Seven strictly correlated electrons in a Gaussian cloud with a super-Gaussian core

In continuous three-dimensional space, seven electrons have a density ρ that is the sum of a part ∝ exp(−r³), holding 2, and a part ∝ exp(−r²/9), holding 5. Pairs at distance d repel with w = exp(−d/5)/d. V is the least mean repulsion of any plan, a joint distribution of the 7 positions with density ρ.

Bounds on V are rounded outwards (lower ones down, upper ones up), and percentages come from the printed numbers unless stated otherwise.

A first bound uses only ∫r²ρ ≈ 2·0.903 + 5·13.5 ≈ 69.3. As Σ_{i<j} d² = 7Σ|r_i|² − |Σr_i|², the mean d² of the 21 pairs is at most about (1/3)·69.3 = 23.1, and since w is falling and convex in d², V is at least 21 times w at that d²: V ≥ 1.67.

Upper bounds. The mean number N(r) within r is 1, 2, … at r = 0.850, 1.27, 2.13, 2.90, 3.64, 4.57. Cut ρ into 1400 thin shells of equal weight, deal them into 200 equally likely configurations, optimize each one's angles and rotate it at random. Placing electrons at N(r) = t, 1 + t, 2 + t, … for 0 < t < 1 gives V ≤ 3.0080, the zigzag t, 2 − t, 2 + t, 4 − t, 4 + t, … gives 2.9603, and annealing the deal gives 2.9495 (9 s).

Lower bounds. Suppose w ≥ g = u(r) + u(r′) + Σ_{l≤L} K_l(r, r′) P_l(cos θ) at all radii and mutual angles θ, where each kernel K_l is positive semidefinite. Summed over all pairs and self-pairs, its term is a sum of squared multipole moments, which average at least those of ρ (zero for l > 0). So V ≥ 6∫ρu + ½∬ρρK₀ − ½Σ∫ρK_l(r, r). A semidefinite program finds g in 18 radial splines, and interval arithmetic checks it everywhere, lowering it slightly where needed. Gaps to the best plan are relative to its repulsion:
L | unknowns | V ≥ | gap | time | g at r = r′ = 2.5
0 | 171 | 2.1659 | 27% | 6 s | 0.0735
1 | 342 | 2.8962 | 1.8% | 10 s | 0.1339 + 0.0772 cos θ
2 | 513 | 2.9406 | 0.30% | 9 s | 0.1512 + 0.1042 cos θ + 0.0260 P₂
3 | 684 | 2.9407 | 0.30% | 10 s | 0.1513 + 0.1044 cos θ + 0.0262 P₂ + 0.0001 P₃
4 | 855 | no gain | 0.30% | 19 s | 0.1512 + 0.1040 cos θ + 0.0260 P₂ + 0.0001 P₃
Terms of g under 0.00005 in size are left out.

So 2.9407 ≤ V ≤ 2.9495. What follows is uncertified. In the best plan, multipole fluctuations account for 7% of the unrounded gap (l = 1) and 14% (l = 2). The rest is any other l, w − g on the plan's pairs, and discretization.

The bound's derivative approximates the Kantorovich potential v = δV/δρ; a trap −v would balance the repulsion. The last three columns are averages over the best plan, for an electron at r and for the count within r:
r | N(r) | ρ | v − v(6.1) | outward force | distance to nearest neighbour | count's variance
0.46 | 0.20 | 0.47 | 1.68 | 0.43 | 1.7 | 0.16
0.69 | 0.60 | 0.38 | 1.57 | 0.53 | 1.6 | 0.24
0.94 | 1.24 | 0.24 | 1.43 | 0.57 | 1.6 | 0.19
1.2 | 1.86 | 0.11 | 1.28 | 0.57 | 1.7 | 0.39
1.7 | 2.55 | 0.028 | 1.01 | 0.50 | 1.9 | 0.33
2.3 | 3.21 | 0.018 | 0.737 | 0.39 | 2.4 | 0.19
2.8 | 3.86 | 0.014 | 0.563 | 0.31 | 2.8 | 0.71
3.2 | 4.41 | 0.011 | 0.449 | 0.26 | 3.2 | 0.61
3.7 | 5.07 | 0.0073 | 0.332 | 0.22 | 3.5 | 0.07
4.3 | 5.75 | 0.0043 | 0.219 | 0.17 | 3.8 | 0.44
5.1 | 6.39 | 0.0018 | 0.103 | 0.12 | 4.4 | 0.24
6.1 | 6.80 | 0.00053 | 0 | 0.086 | 5.3 | 0.16

How closely the rounded series for g follow w at r = r′ = 2.5:
θ | w | L = 1 | L = 2 | L = 4
15° | 1.3448 | 0.2085 | 0.2752 | 0.2751
30° | 0.5965 | 0.2008 | 0.2577 | 0.2575
45° | 0.3564 | 0.1885 | 0.2314 | 0.2312
60° | 0.2426 | 0.1725 | 0.2001 | 0.1999
75° | 0.1787 | 0.1539 | 0.1678 | 0.1677
90° | 0.1395 | 0.1339 | 0.1382 | 0.1382
105° | 0.1140 | 0.1139 | 0.1138 | 0.1139
120° | 0.0971 | 0.0953 | 0.0959 | 0.0960
150° | 0.0788 | 0.0670 | 0.0772 | 0.0774
180° | 0.0736 | 0.0567 | 0.0730 | 0.0731

Each program's dual is a relaxed pair distribution. In any plan 7 + 2⟨Σ_{i<j} P_l(cos θ)⟩ is a mean square, but these distributions need to keep it nonnegative only for l ≤ L:
l | L = 1 | L = 2 | L = 4 | plan
1 | 0.4 | 0.1 | 0.1 | 0.2
2 | −9 | 2.4 | 2.3 | 3
3 | 13 | 4 | 4 | 5
4 | 15 | 18 | 18 | 16
5 | 1.0 | −1.0 | −1.4 | 2.4
6 | 5 | 11 | 10 | 10

Some of the plan's configurations, as radii and angles from the outermost, with their repulsion before rounding:
6.6 at 0°, 3.7 at 134°, 3.4 at 134°, 2.0 at 80°, 1.7 at 63°, 1.5 at 56°, 0.37 at 174°: repulsion 2.95
5.8 at 0°, 4.5 at 166°, 2.9 at 103°, 2.1 at 88°, 2.1 at 86°, 1.0 at 19°, 0.53 at 179°: repulsion 2.94
5.3 at 0°, 4.9 at 173°, 2.7 at 96°, 2.3 at 90°, 2.2 at 89°, 0.87 at 9°, 0.64 at 179°: repulsion 2.94
5.1 at 0°, 5.0 at 179°, 2.4 at 91°, 2.4 at 90°, 2.4 at 90°, 0.76 at 1°, 0.73 at 180°: repulsion 2.94
5.2 at 0°, 5.0 at 173°, 2.7 at 95°, 2.3 at 89°, 2.2 at 88°, 0.81 at 9°, 0.69 at 178°: repulsion 2.94